Temple's bound by hand for the lowest S level of charges −1, −1, +3 with masses 8, 1, 72

Particles 1, 2 and 3 have charges −1, −1, +3 and masses 8, 1, 72, and move in continuous space. With ħ = 1,
H = p₁²/16 + p₂²/2 + p₃²/144 − 3/r₁ − 3/r₂ + 1/r₁₂,
where r₁ and r₂ are measured from particle 3 and p₃ = −p₁ − p₂.
The S sector has L = 0 and even parity. Its continuum starts at E∞ = −32.4, the 1s energy of the pair (1, 3), whose reduced mass is 7.2. Enclose its lowest level E₁ with a single exponential, relative to the binding energy B = E∞ − E₁.

Bounds are rounded outwards (lower ones down, upper ones up). Gaps and the final percentages come from the printed numbers.

Removing the recoil. Particle 3's kinetic energy and a share of particle 1's attraction form a hydrogenic problem, so p₃²/144 − 0.3/r₁ ≥ −72 × 0.3²/2. That leaves an atom with a fixed centre:
H ≥ H′ = p₁²/16 + p₂²/2 − 2.7/r₁ − 3/r₂ + 1/r₁₂ − 3.24

The next level. Removing the positive term 1/r₁₂ lowers the first levels to −36.9 (1s1s), −33.525 (1s2s) and −32.9 (1s3s). On 1s1s and 1s2s, r₁₂ has the matrix D ≈ [0.5063, −0.1849; −0.1849, 2.002], and by Cauchy–Schwarz 1/r₁₂ is at least the operator that is D⁻¹ on them and 0 elsewhere (Bazley's projection). Adding D⁻¹ to their energies gives [−34.856, 0.189; 0.189, −33.008], with eigenvalues −34.875 and −32.989. 1s3s and the higher states stay put, so, rounding down, E₂ ≥ −32.99. With no level in between, (H − E₁)(H + 32.99) ≥ 0, which is Temple's E₁ ≥ ⟨H⟩ − σ²/(−32.99 − ⟨H⟩) for a state with ⟨H⟩ < −32.99 and variance σ².

An uncorrelated function. Take φ = exp(−21.6r₁ − 2r₂), with θᵢ the angle at particle i:
Hφ/φ = −6197/180 − 35/(36r₂) + 1/r₁₂ − 0.6 cos θ₃.
Here ⟨1/r₂⟩ = 2, ⟨1/r₁₂⟩ ≈ 1.9725 and ⟨cos θ₃⟩ = 0, so ⟨H⟩ ≈ −34.4278 − 1.9444 + 1.9725 = −34.3997, which rounds up to −34.399. Also ⟨1/r₁₂²⟩ ≈ 7.5388, ⟨1/r₂²⟩ = 8, ⟨1/(r₂r₁₂)⟩ = 24408/3481, ⟨cos² θ₃⟩ = 1/3 and ⟨cos θ₃/r₁₂⟩ ≈ 0.14198. The covariances of 1/r₂, 1/r₁₂ and cos θ₃ are
[4.000, 3.067, 0; 3.067, 3.648, 0.1420; 0, 0.1420, 0.3333].
Weighted by the coefficients in Hφ/φ, the diagonal gives 3.781 + 3.648 + 0.120 and the cross terms −6.134, so σ² ≈ 1.415. Subtracting 1.415/1.409 gives −35.404 ≤ E₁ ≤ −34.399.

A correlated function. Take φ = exp(−21.6r₁ − 2.2r₂ + 0.2r₁₂):
Hφ/φ ≈ −34.8761 − 277/(360r₂) + 0.775/r₁₂ + 0.54 cos θ₁ + 0.44 cos θ₂ − 0.66 cos θ₃.
Here ⟨1/r₂⟩ ≈ 2.003, ⟨1/r₁₂⟩ ≈ 1.970, ⟨cos θ₁⟩ ≈ 0.1004, ⟨cos θ₂⟩ ≈ 0.9862 and ⟨cos θ₃⟩ ≈ −0.009132, so ⟨H⟩ ≈ −34.8761 − 1.5412 + 1.5268 + 0.0542 + 0.4339 + 0.0060 = −34.3964, which rounds up to −34.396. The covariances of 1/r₂, 1/r₁₂, cos θ₁, cos θ₂ and cos θ₃ are
[4.037, 3.066, 0.1419, −0.06507, 6.025e-4; 3.066, 3.615, −0.006140, −0.06028, 0.1419; 0.1419, −0.006140, 0.3308, −0.002791, −0.3248; −0.06507, −0.06028, −0.002791, 0.003331, −0.003012; 6.025e-4, 0.1419, −0.3248, −0.003012, 0.3331].
Weighted by the coefficients in Hφ/φ, the diagonal gives 2.390 + 2.171 + 0.096 + 0.0006 + 0.145 and the cross terms −3.689, so σ² ≈ 1.114. Subtracting 1.114/1.406 gives −35.189 ≤ E₁ ≤ −34.396.

For scale, a separate calculation with 111 Hylleraas terms gives −34.40454 ≤ E₁ ≤ −34.40439, whose upper end gives B ≈ 2.00. These are several choices of exp(−αr₁ − βr₂ + γr₁₂), some tuned on a coarse grid:
choice | α, β, γ | E₁ ≤ | σ² | E₁ ≥ | gap/B
hydrogenic | 21.6, 2.9589…, 0 | −33.960 | 7.25 | −41.44 | 3.7
tuned for ⟨H⟩ at γ = 0 | 21.6, 2, 0 | −34.399 | 1.415 | −35.404 | 0.50
tuned for Temple at γ = 0 | 21.6, 2, 0 | −34.399 | 1.415 | −35.404 | 0.50
tuned for ⟨H⟩ | 21.6, 2, 0 | −34.399 | 1.415 | −35.404 | 0.50
tuned for Temple | 21.6, 2.2, 0.2 | −34.396 | 1.114 | −35.189 | 0.40
exact cusps | 21.6, 2.9589…, 8/9 | −34.331 | 3.526 | −36.961 | 1.3

One more term, ψ = (1 + t f) exp(−21.6r₁ − 2.2r₂ + 0.2r₁₂), with t chosen for the lower bound:
f | t | E₁ ≤ | σ² | E₁ ≥ | gap/B
r₁₂² | −0.079 | −34.390 | 1.036 | −35.130 | 0.37
r₁r₂ cos θ₃ | 0.34 | −34.4019 | 0.8374 | −34.996 | 0.30
r₂² | 0.51 | −34.212 | 0.987 | −35.020 | 0.40
The table leaves out f = r₁₂, (r₁ − r₂)², r₁r₂, r₁, r₂ and (r₁₂ − r₂), each of which removes under 3% of the lower bound's error. For f = r₁r₂ cos θ₃, in Lehmann's form, E₁ ≥ −32.99 + ‖(H + 32.99)ψ‖²/⟨ψ|H + 32.99|ψ⟩ ≈ −32.99 − (3.092 − 1.557t + 2.317t²)/(1.406 + 0.03336t − 0.05309t²), which at t = 0.34 is at least −34.996.

Measured from −34.40439, that function's upper bound is 0.12% of B higher and its lower bound 30% lower, against 120% without repulsion. Bazley's small matrix itself gives E₁ ≥ −34.88, which is 24% lower, and so beats every Temple bound from these one- and two-term functions.